Enclosing the natural occupation numbers of pyrrolide

Pyrrolide, C₄H₄N⁻, is the planar ring N–CH–CH–CH–CH, numbered 1 to 5 in that order. The ring atoms lie on a circle in the yz plane, with z pointing from its centre to N1 and numbers increasing from +z towards +y, and outside bonds are radial. Its bonds, and their symmetric copies, are N1–C2 = 1.35, C2–C3 = 1.41, C3–C4 = 1.42 and C–H = 1.09 Å. Ĥ is the Coulomb Hamiltonian of 6 π electrons (30 more are frozen) in 5 orbitals: π₁² π₂² π₃² of Hartree–Fock (RHF) in cc-pVDZ, and the 2 virtual π combinations closest to the STO-3G space. Its rounded integrals define a finite-basis problem, not the continuum one. Energies are in mEh, with totals counted from E(RHF) = −208.218 Eh. The Fock levels are π₁ −301 (28% on N1), π₂ −90 (36% on N1), π₃ −64 (36% each on C2 and C5), π₄ 567 (36% on N1) and π₅ 576 (36% each on C3 and C4). Percentages are uncertified weights of orbitals on atoms and, below, of vectors in excitations i → a of the RHF determinant (only the largest are listed).

ψ is the lowest of 28 ¹A₁ states (in C₂v), and n₁ ≥ … ≥ n₅ are the eigenvalues of its spin-summed one-electron density matrix. Given sharp floors L under its energy and β under the next level, bound them from the energies E and occupations of trial states φ: the normalized Møller–Plesset wavefunctions through a given order. Bounds are rounded outwards. Widths are taken from the printed bounds; other table entries, intermediate steps and diagnostics use unrounded values.

As an exception, sums of occupations come from their rounded bounds. The margin (±) from Weyl's inequality is rounded up.

The second ¹A₁ level (42% π₃ → π₅), rounded down, is β = 303. A verified Cholesky factorization of Ĥ − β plus a rank-one term proves that only ψ lies below it (this step needs the whole matrix, and is not timed below). A converged Temple bound gives L ≈ −44.7791. By Eckart, the angle between φ and ψ has sin²θ ≤ (E − L)/(β − L). Half of any orbital's occupation is a probability, sin²α, and no measurement separates two states by more than their angle, so α moves by at most θ. By min–max this holds for each n_k.

Order 2 lies 1.0271 above L, so θ ≤ arcsin √(1.0271/347.779) ≈ 0.05438. Its n₄ = 0.0399 has α = 0.1416, so ψ's lies between 2 sin²(0.1416 − θ) and 2 sin²(0.1416 + θ), in [0.015, 0.076]. Its n₃ = 1.9700 has α = 1.4479, so ψ's lies between 2 sin²(1.4479 − θ) and 2 sin²(1.4479 + θ), in [1.937, 1.991]. Weyl's inequality with the trace distance gives only n₄ = 0.0399 ± 0.109, which does not even prove it positive. The last column divides by the uncertified true n₄ = 0.0524.
φ | dimension | ms to find φ | E − L | θ ≤ | true θ (uncertified) | n₃ of φ | of ψ | n₄ of φ | of ψ | width/n₄
RHF | 1 | <0.1 | 44.8 | 0.368 | 0.22 | 2 | [1.742, 2] | 0 | [0, 0.258] | 4.9
order 1 | 16 | 0.3 | 6.49 | 0.138 | 0.085 | 1.9827 | [1.895, 2] | 0.0223 | [0, 0.116] | 2.2
order 2 | 28 | 0.4 | 1.03 | 0.0544 | 0.033 | 1.9700 | [1.937, 1.991] | 0.0399 | [0.015, 0.076] | 1.2
order 3 | 28 | 0.5 | 0.158 | 0.0213 | 0.013 | 1.9646 | [1.952, 1.975] | 0.0479 | [0.035, 0.062] | 0.52
order 4 | 28 | 0.6 | 0.0232 | 0.00817 | 0.0047 | 1.9626 | [1.9580, 1.9670] | 0.0510 | [0.045, 0.057] | 0.23
order 6 | 28 | 0.7 | 0.000433 | 0.00112 | 0.00060 | 1.9618 | [1.9612, 1.9625] | 0.0524 | [0.0516, 0.0531] | 0.029

With order 6's θ ≤ 0.00112:
occupation | φ's natural orbital | in φ | α | in ψ
n₁ | 97% π₁ | 1.9772 | 1.4639 | [1.97676, 1.97772]
n₂ | 97% π₂ | 1.9630 | 1.4343 | [1.9623, 1.9636]
n₃ | 100% π₃ | 1.9618 | 1.4322 | [1.9612, 1.9625]
n₄ | 100% π₄ | 0.0524 | 0.1625 | [0.0516, 0.0531]
n₅ | 100% π₅ | 0.0456 | 0.1516 | [0.0449, 0.0463]

The weak occupations, from n₄ on, add up to [0.0965, 0.0994], while 6 less the others gives [0.0961, 0.0998]. Between 0.02 and 1.98, a common rule for choosing active orbitals, lie n₁ to n₅, and provably no others. Lowering L by 0.1 would widen n₄ to [0.042, 0.064], by 1 to [0.023, 0.092] and by 10 to [0, 0.211].